Exactly solvable pieces for the spin-1/2 Heisenberg model on a bond-depleted face-centred cubic lattice, J = (3/4, 1/2, 1, 1)

Spins 1/2 sit on an infinite face-centred cubic lattice with 5/12 of its bonds removed. Its 3D cell has four sites (A1, A2, B1, B2), and B1(1,0,0) is B1 shifted by (1,0,0) cells. Each cell's 14 bonds form four symmetry classes:
class 1, J₁ = 3/4: A1–B1, A1–B1(1,0,0), A1–B2, A1–B2(1,0,0), A2–B1(0,0,1), A2–B1(1,0,1), A2–B2, A2–B2(1,0,0) (making sheets)
class 2, J₂ = 1/2: A1–A1(1,0,0), A2–A2(1,0,0) (making chains)
class 3, J₃ = 1: B1–B2(0,1,0), B1–B2(0,1,−1) (making chains)
class 4, J₄ = 1: A1–A2, A1–A2(0,0,−1) (making chains)
H = Σ J Sᵢ·Sⱼ counts each bond once, with ħ = 1. Bound the ground-state energy per site, e.

Decimal bounds are rounded outwards (lower ones down, upper ones up). Gaps and percentages come from the printed numbers.

Let cₖ be the mean of ⟨S·S⟩ over class k. The classes have 2, 1/2, 1/2 and 1/2 bonds per site, so e = (3/2)c₁ + (1/4)c₂ + (1/2)c₃ + (1/2)c₄. An operator inequality on a small piece, averaged over its symmetry copies, constrains c₁, c₂, c₃ and c₄ in any state. Minimizing e under such constraints gives a lower bound. A piece's sites are numbered as listed, and a sum of spins shares its letter with its quantum number.

Single bonds allow −3/4 ≤ c₁, c₂, c₃, c₄ ≤ 1/4, so e ≥ −33/16, with the optimum c = (−3/4, −3/4, −3/4, −3/4).

Stars.
(a) On the four-arm star {A1, A2, A1(1,0,0), A1(−1,0,0), A2(0,0,−1)}, K = S₂+S₃+S₄+S₅ and T = S₁+K give S₁·K = (1/2)T(T+1) − (1/2)K(K+1) − 3/8, with minimum −3/2 at (K, T) = (2, 3/2) (next −1 at (1, 1/2), then 0 at (0, 1/2)). Its bonds 1–3, 1–4 (class 2) and 1–2, 1–5 (class 4) give 2c₂ + 2c₄ ≥ −3/2, which the last optimum's −3 violates.
(b) On the six-arm star {A1, A2, B1, B2, A2(0,0,−1), B1(1,0,0), B2(1,0,0)}, K = S₂+…+S₇ and T = S₁+K give S₁·K = (1/2)T(T+1) − (1/2)K(K+1) − 3/8, with minimum −2 at (K, T) = (3, 5/2) (next −3/2 at (2, 3/2), then −1 at (1, 1/2)). Its bonds 1–3, 1–4, 1–6, 1–7 (class 1) and 1–2, 1–5 (class 4) give 4c₁ + 2c₄ ≥ −2, which the last optimum's −9/2 violates.
(c) The six-arm star {B1, A1, A1(−1,0,0), A2(0,0,−1), B2(0,1,0), A2(−1,0,−1), B2(0,1,−1)} has the levels of (b). Its bonds 1–2, 1–3, 1–4, 1–6 (class 1) and 1–5, 1–7 (class 3) give 4c₁ + 2c₃ ≥ −2, which the last optimum's −9/2 violates.
By (a), (b) and (c), e = (1/8)(2c₂ + 2c₄) + (1/8)(4c₁ + 2c₄) + (1/4)(4c₁ + 2c₃) ≥ −3/16 − 1/4 − 1/2 = −15/16, now at c = (−1/4, −1/4, −1/2, −1/2).

Simplices.
(d) On the triangle {A1, B1, A1(−1,0,0)}, T = S₁+S₂+S₃ gives S₁·S₂ + S₁·S₃ + S₂·S₃ = (1/2)T(T+1) − 9/8, with minimum −3/4 at T = 1/2 (next 3/4 at 3/2). Its bonds 1–2, 2–3 (class 1) and 1–3 (class 2) give 2c₁ + c₂ ≥ −3/4, which the last optimum's −3/4 just meets.
(e) The triangle {A1, A2, B2} has the levels of (d). Its bonds 1–3, 2–3 (class 1) and 1–2 (class 4) give 2c₁ + c₄ ≥ −3/4, which the last optimum's −1 violates.
The new optimum also rests on a piece of an earlier kind.
(f) On the two-arm star {B1, B2(0,1,0), B2(0,1,−1)}, K = S₂+S₃ and T = S₁+K give S₁·K = (1/2)T(T+1) − (1/2)K(K+1) − 3/8, with minimum −1 at (K, T) = (1, 1/2) (next 0 at (0, 1/2), then 1/2 at (1, 3/2)). Its two bonds of class 3 give 2c₃ ≥ −1, which the last optimum's −1 just meets.
By (f), (d) and (e), e = (1/4)(2c₃) + (1/4)(2c₁ + c₂) + (1/2)(2c₁ + c₄) ≥ −1/4 − 3/16 − 3/8 = −13/16, now at c = (−1/4, −1/4, −1/2, −1/4).

Complete multipartite pieces gain nothing, as c = (−1/4, −1/4, −1/2, −1/4) still satisfies all 4 inequalities kept for these pieces, which aren't listed here.

Pieces with weighted inner bonds.
(g) On the 5-site piece {A1, A2, B1, A1(−1,0,0), A2(0,0,−1)}, K = S₄+S₅, L = S₃+K, M = S₂+L and T = S₁+M give 3S₁·M + S₃·K = (3/2)T(T+1) − (3/2)M(M+1) + (1/2)L(L+1) − (1/2)K(K+1) − 3/2, with minimum −4 at (K, L, M, T) = (1, 1/2, 1, 1/2) and (1, 3/2, 2, 3/2) (next −3 at (0, 1/2, 1, 1/2)). Its bonds 1–3, 3–4, 3–5 (class 1), 1–4 (class 2) and 1–2, 1–5 (class 4), counted with their weights, give 5c₁ + 3c₂ + 6c₄ ≥ −4, which the last optimum's −7/2 satisfies.
(h) On the 7-site piece {B1, B2(0,1,0), B2(0,1,−1), A1, A2(0,0,−1), A1(−1,0,0), A2(−1,0,−1)}, K = S₄+S₅, L = S₆+S₇, M = S₂+S₃+K+L and T = S₁+M give 2S₁·M + S₆·S₇ + S₄·S₅ = T(T+1) − M(M+1) + (1/2)L(L+1) + (1/2)K(K+1) − 9/4, with minimum −7/2 at (K, L, M, T) = (0, 0, 1, 1/2), (0, 1, 2, 3/2) and (1, 1, 3, 5/2) (next −5/2 at (0, 1, 1, 1/2) and (1, 1, 2, 3/2)), up to swapping like groups of sites. Its bonds 1–4, 1–5, 1–6, 1–7 (class 1), 1–2, 1–3 (class 3) and 4–5, 6–7 (class 4), counted with their weights, give 8c₁ + 4c₃ + 2c₄ ≥ −7/2, which the last optimum's −9/2 violates.
(i) On the 7-site piece {B1, B2(0,1,0), B2(0,1,−1), A1, A2(−1,0,−1), A1(−1,0,0), A2(0,0,−1)}, K = S₄+S₅, L = S₆+S₇, M = K+L, N = S₂+S₃+M and T = S₁+N give 2S₁·N + K·L = T(T+1) − N(N+1) + (1/2)M(M+1) − (1/2)L(L+1) − (1/2)K(K+1) − 3/4, with minimum −4 at (K, L, M, N, T) = (1, 1, 0, 1, 1/2) and (1, 1, 1, 2, 3/2) (next −3). Its bonds 1–4, 1–5, 1–6, 1–7 (class 1), 4–6, 5–7 (class 2), 1–2, 1–3 (class 3) and 4–7, 5–6 (class 4), counted with their weights, give 8c₁ + 2c₂ + 4c₃ + 2c₄ ≥ −4, which the last optimum's −5 violates.
(j) On the four-triangle windmill {A1, A2, B2, B1, A1(−1,0,0), A1(1,0,0), B2(1,0,0), A2(0,0,−1), B1(1,0,0)}, K = S₂+S₃, L = S₄+S₅, M = S₆+S₇, N = S₈+S₉, P = K+L+M+N and T = S₁+P give 2S₁·P + S₈·S₉ + S₆·S₇ + S₄·S₅ + S₂·S₃ = T(T+1) − P(P+1) + (1/2)N(N+1) + (1/2)M(M+1) + (1/2)L(L+1) + (1/2)K(K+1) − 15/4, with minimum −4 at (K, L, M, N, P, T) = (0, 0, 0, 1, 1, 1/2), (0, 0, 1, 1, 2, 3/2), (0, 1, 1, 1, 3, 5/2) and (1, 1, 1, 1, 4, 7/2) (next −3), up to swapping like groups of sites. Its eight class-1, two class-2 and two class-4 bonds, counted with their weights, give 12c₁ + 4c₂ + 4c₄ ≥ −4, which the last optimum's −5 violates.
By (g), (h), (i) and (j), e = (1/52)(5c₁ + 3c₂ + 6c₄) + (5/52)(8c₁ + 4c₃ + 2c₄) + (3/104)(8c₁ + 2c₂ + 4c₃ + 2c₄) + (7/208)(12c₁ + 4c₂ + 4c₄) ≥ −1/13 − 35/104 − 3/26 − 7/52 = −69/104, now at c = (−5/52, −1/4, −47/104, −6/13).

Trial states give upper bounds.
Point the spins in a plane, with A1 at 0°, A2 at 85°, B1 at 225°, B2 at 225°, and turn them by 355°, 180° and 0° per cell along the three axes. Then c₁ = (1/8)cos 135° + (1/8)cos 140°, c₂ = (1/4)cos 5°, c₃ = (1/4)cos 180° and c₄ = (1/4)cos 85°, so e ≤ −0.3280.
Put B1 and B2 down and A1 and A2 up, reversing with each step along the second axis. Then 8 of 8, 0 of 2, 2 of 2 and 0 of 2 bonds are antiparallel, so c = (−1/4, 1/4, −1/4, 1/4) and e ≤ −5/16 = −0.3125.
On each antiparallel bond, with i up and j down, now apply exp(−2iθ SˣᵢSʸⱼ), and write s = sin θ, u = cos θ. These gates commute, and a partner of spin S shortens a site's mean spin by u^(2S). Summing 2S over a site's partners gives m = 4 (A1, A2) and 6 (B1, B2). With g = uᵐ⁻¹, a gated bond's ⟨S·S⟩ is multiplied by gᵢgⱼ + s(gᵢ + gⱼ), and any other's by u^(2S) for each partner that its ends don't share:
  c₁ = −(1/4)u⁸ − (1/4)su³ − (1/4)su⁵
  c₂ = (1/4)u⁴
  c₃ = −(1/4)u¹⁰ − (1/2)su⁵
  c₄ = (1/4)u⁴
At s = 0.24, c ≈ (−0.3038, 0.2220, −0.2893, 0.2220) and e ≤ −0.4338.
Or isolate the bonds {A1, A2} and {B1, B2(0,1,0)}, repeated in every cell. Rotation-averaged ground states make all other bonds vanish. So e ≤ (−2 × 3/4)/4 = −3/8 = −0.375.

Each row keeps the pieces above it, except in the last column. Gaps run from the exact fractions above to the −0.4338 of the gated state, relative to its magnitude.
pieces added | inequalities kept for these pieces (the strongest for each left side) | e ≥ | gap | e ≥ from these and single bonds
single bonds | 8 | −2.0625 | 375% | −2.0625
stars | 23 | −0.9375 | 116% | −0.9375
simplices | 2 | −0.8125 | 87% | −0.9375
complete multipartite pieces | 4 | −0.8125 | 87% | −1.1875
pieces with weighted inner bonds | 80 | −0.6635 | 53% | −0.6635
The last column also rests on:
  4c₁ ≥ −2, from equal weights on the square {A1, A2, B2, B2(1,0,0)} (opposite corners first)
  4c₁ + 2c₂ + 2c₄ ≥ −2, from equal weights on the square pyramid {B1, A1, A2(−1,0,−1), A1(−1,0,0), A2(0,0,−1)}
  for simplices, e = (1/2)c₃ + (1/4)(2c₁ + c₂) + (1/2)(2c₁ + c₄) ≥ −3/8 − 3/16 − 3/8 = −15/16
  for complete multipartite pieces, e = (1/4)(−c₂) + (1/2)c₃ + (1/8)(4c₁) + (1/4)(4c₁ + 2c₂ + 2c₄) ≥ −1/16 − 3/8 − 1/4 − 1/2 = −19/16
Of the inequalities kept in all rows together, 97 aren't printed above, as no bound in the table needs them.

So −0.6635 ≤ e ≤ −0.4338. The gated state leaves slack 4.4790 in (g), 0.3564 in (h), 1.3004 in (i) and 2.1304 in (j). Multiplied by 1/52, 5/52, 3/104 and 7/208, that is 37%, 15%, 16% and 31% of the gap of 0.2297 (99% in all, owing to rounding). With e ≤ −0.4338, single bonds and the lettered inequalities force −0.500 ≤ c₁ ≤ 0.128; c₃ ≥ −0.500.

Varying J₄ alone also uses:
  2c₄ ≥ −1, from equal weights on the two-arm star {A1, A2, A2(0,0,−1)}
  6c₁ + 4c₄ ≥ −5/2, from weights 2 (1–2, 1–3, 1–4, 1–5) and 1 (2–3, 4–5) on the bow tie {A1, A2, B2, B1, A2(0,0,−1)}
  8c₁ + 2c₂ ≥ −5/2, from weights 2 (1–2, 1–3, 1–4, 1–5) and 1 (2–3, 4–5) on the bow tie {B1, A1, A1(−1,0,0), A2(0,0,−1), A2(−1,0,−1)}
  8c₁ + 2c₂ + 4c₃ ≥ −7/2, from weights 2 (1–2, 1–3, 1–4, 1–5, 1–6, 1–7) and 1 (4–5, 6–7) on the 7-site piece {B1, B2(0,1,0), B2(0,1,−1), A1, A1(−1,0,0), A2(0,0,−1), A2(−1,0,−1)}
  16c₁ + 6c₄ ≥ −5, from weights 3 (1–2, 1–3, 1–4, 1–5, 1–6, 1–7) and 1 (2–3, 2–4, 5–6, 5–7) on the 7-site piece {A1, A2, B2, B2(1,0,0), A2(0,0,−1), B1, B1(1,0,0)}
The bound is then a broken line:
J₄ | optimal c | e ≥
0 to 1/4 | (−3/8, 1/4, −1/4, 1/4) | −5/8 + (1/8)J₄
1/4 to 3/8 | (−5/16, 0, −1/4, 0) | −19/32
3/8 to 2/3 | (−2/7, −1/14, −15/56, −1/14) | −65/112 − (1/28)J₄
2/3 to 5/6 | (−1/6, −1/4, −5/12, −1/4) | −25/48 − (1/8)J₄
5/6 to 11/8 | (−5/52, −1/4, −47/104, −6/13) | −45/104 − (3/13)J₄
11/8 to 29/18 | (−7/68, −15/68, −59/136, −8/17) | −29/68 − (4/17)J₄
29/18 to 2 | (−1/12, −7/36, −11/24, −1/2) | −29/72 − (1/4)J₄